Pairing of 12 active electrons in levels of a ring: quasi-spin bounds

Above two frozen levels, the model keeps six levels (m=±2, m=±3, m=±4, m=±5, m=±6, m=±7) at ε = 0, 5, 12, 21, 32, 45 (in model units), with room for Ω = 2, 2, 2, 2, 2, 2 time-reversed pairs. All 12 electrons are paired (seniority 0). With p_j pairs in level j, and S₊ = Σ S_j₊ creating a pair in any state,
H = 10 p₂ + 24 p₃ + 42 p₄ + 64 p₅ + 90 p₆ − G S₊S₋, G = 6.
Bound the lowest energy E in this sector.

Bounds are rounded outwards (lower ones down, upper ones up), and the terms that go into them to the safe side. Gaps come from the printed numbers, unless stated otherwise.

The levels are quasi-spins 1, 1, 1, 1, 1, 1, with S_j₊S_j₋ = p_j(Ω_j − p_j + 1). The Fermi sea p = (2, 2, 2, 0, 0, 0) gives E ≤ 68 − 6·(2·1 + 2·1 + 2·1) = 32. The total quasi-spin is ≤ 6, so its Casimir gives S₊S₋ ≤ 6·7 = 42 and E ≥ 68 − 6·42 = −184. The state φ that attains 42 fills each level to 1/2, and has energy (1/2)·460 − 252 ≤ −22.0.

Schur complement. The state φ draws 6 of 12 places without replacement, so its energy variance is (6·6/11)·[29272/12 − (460/12)²] ≤ 3174.19. Orthogonal to φ the quasi-spin is ≤ 5, so S₊S₋ ≤ 5·6 and H ≥ 68 − 6·30 = −112. The lower root of (−22 − E)(−112 − E) = 3174.19 gives E ≥ −139.2.

Pair vibrations (RPA). Close the lowest three levels, with six pairs and energy 68. Let b = S_j₋/√Ω_j above and S_j₊/√Ω_j below. Then b†b is at most the number of excitations and [b, b†] ≤ 1, so Bogoliubov's sum of squares for true bosons, if stable, still bounds H from below. Give the bosons the coupling 1.4, and bound the other 4.6 of G by the Casimir. The modes solve
2/z + 2/(z − 10) + 2/(z − 24) + 2/(42 − z) + 2/(64 − z) + 2/(90 − z) = 1/1.4.
At z = 31.29 the left side is at most 0.06392 + 0.09395 + 0.27435 + 0.18675 + 0.06115 + 0.03407 < 1/1.4, so this chemical potential is stable, and the roots below that are ≤ 2.1, 13.26 and 31.29. Their shifts from the closed levels give the zero-point energy, so E ≥ 68 − (2.1 − 0) − (13.26 − 10) − (31.29 − 24) − 4.6·42 ≥ −137.9.

Two-level pieces. Write H as a sum of five pieces, each with one step of the spectrum and a share of G, so that E is at least the sum of their minima. With q pairs above level k, a piece is tridiagonal in q, for two quasi-spins that Perron–Frobenius makes maximal.
k | piece | quasi-spins | q | lowest ≥
1 | 10 q − 0.36 S₊S₋ | 1, 5 | 4 to 6 | 28.39
2 | 14 q − 1.14 S₊S₋ | 2, 4 | 2 to 6 | −1.80
3 | 18 q − 1.74 S₊S₋ | 3, 3 | 0 to 6 | −31.88
4 | 22 q − 1.8 S₊S₋ | 4, 2 | 0 to 4 | −47.13
5 | 26 q − 0.96 S₊S₋ | 5, 1 | 0 to 2 | −30.99
Piece 1 has diagonal (29.2, 38.48, 49.2) and off-diagonal −0.36·(√60, √60). Shifted by −28.39, its pivots are 0.810, 0.490, 4.9 > 0.
Piece 2 has diagonal (7.48, 14.64, 26.36, 42.64, 63.48) and off-diagonal −1.14·(√72, √120, √120, √72). Shifted by 1.80, its pivots are 9.28, 6.36, 3.63, 1.45, 0.56 > 0.
Piece 5 has diagonal (−28.8, −4.72, 23.2) and off-diagonal −0.96·(√60, √60). Shifted by 30.99, its pivots are 2.19, 1.02, 0.015 > 0.
Summing all five, E ≥ −83.5.

Barta. No off-diagonal element of H is positive, so E is at least the least local energy Hψ/ψ of any ψ > 0. With the amplitude Π x_j^p_j on each placement of the 6 pairs, Hψ/ψ = Σ 2ε_j p_j − G[6 + (Σ p_j/x_j)(Σ (Ω_j − p_j) x_j)]. For x = 1, 0.927, 0.756, 0.548, 0.431, 0.383, the five lowest of the 141 fillings p and the highest are
(2, 2, 2, 0, 0, 0): 68 − 6·(6 + 6.803·2.724) ≥ −79.2
(0, 0, 2, 2, 2, 0): 260 − 6·(6 + 10.936·4.62) ≥ −79.2
(2, 0, 0, 2, 2, 0): 212 − 6·(6 + 10.291·4.132) ≥ −79.2
(2, 2, 0, 2, 0, 0): 104 − 6·(6 + 7.8072·3.14) ≥ −79.1
(0, 0, 0, 2, 2, 2): 392 − 6·(6 + 13.512·5.366) ≥ −79.1
(0, 2, 2, 0, 0, 2): 248 − 6·(6 + 10.025·3.958) ≥ −26.1
So E ≥ −79.2.

The projected BCS state (S₁₊ + 0.88 S₂₊ + 0.72 S₃₊ + 0.54 S₄₊ + 0.39 S₅₊ + 0.29 S₆₊)⁶|0⟩/6! has a squared norm of about 4.58, the t⁶ coefficient of (1 + t)² (1 + 0.7744 t)² (1 + 0.5184 t)² (1 + 0.2916 t)² (1 + 0.1521 t)² (1 + 0.0841 t)². It has ⟨p⟩ ≈ 1.53, 1.42, 1.22, 0.905, 0.575, 0.353 and, from unrounded values, Σ 2ε_j⟨p_j⟩ ≤ 150.096 and ⟨S₊S₋⟩ ≥ 35.6589, so E ≤ 150.096 − 6·35.6589 ≤ −63.85. Barta's least and greatest local energies Hψ/ψ for a converged ψ > 0 (141 components, 20 ms) give −63.98 ≤ E ≤ −63.97, with ⟨p⟩ ≈ 1.53, 1.42, 1.22, 0.910, 0.581, 0.346. That upper bound is a gain of 95.97 on the sea, of which this projected state misses 0.13%.

The column G = 6 gives the gap from each lower bound above to −63.97, as a share of that gain. The other two use their own gains, and retuned, unrounded bounds.
method | G = 1.5 | G = 6 | G = 24 | time
Casimir | 1661% | 125% | 21% | <1 ms
Schur | 1708% | 78% | 1.5% | <1 ms
bosons | 144% | 77% | 15% | 0.2 s
two-level pieces | 264% | 20% | 0.91% | 90 ms
Barta | 198% | 16% | 0.85% | 40 ms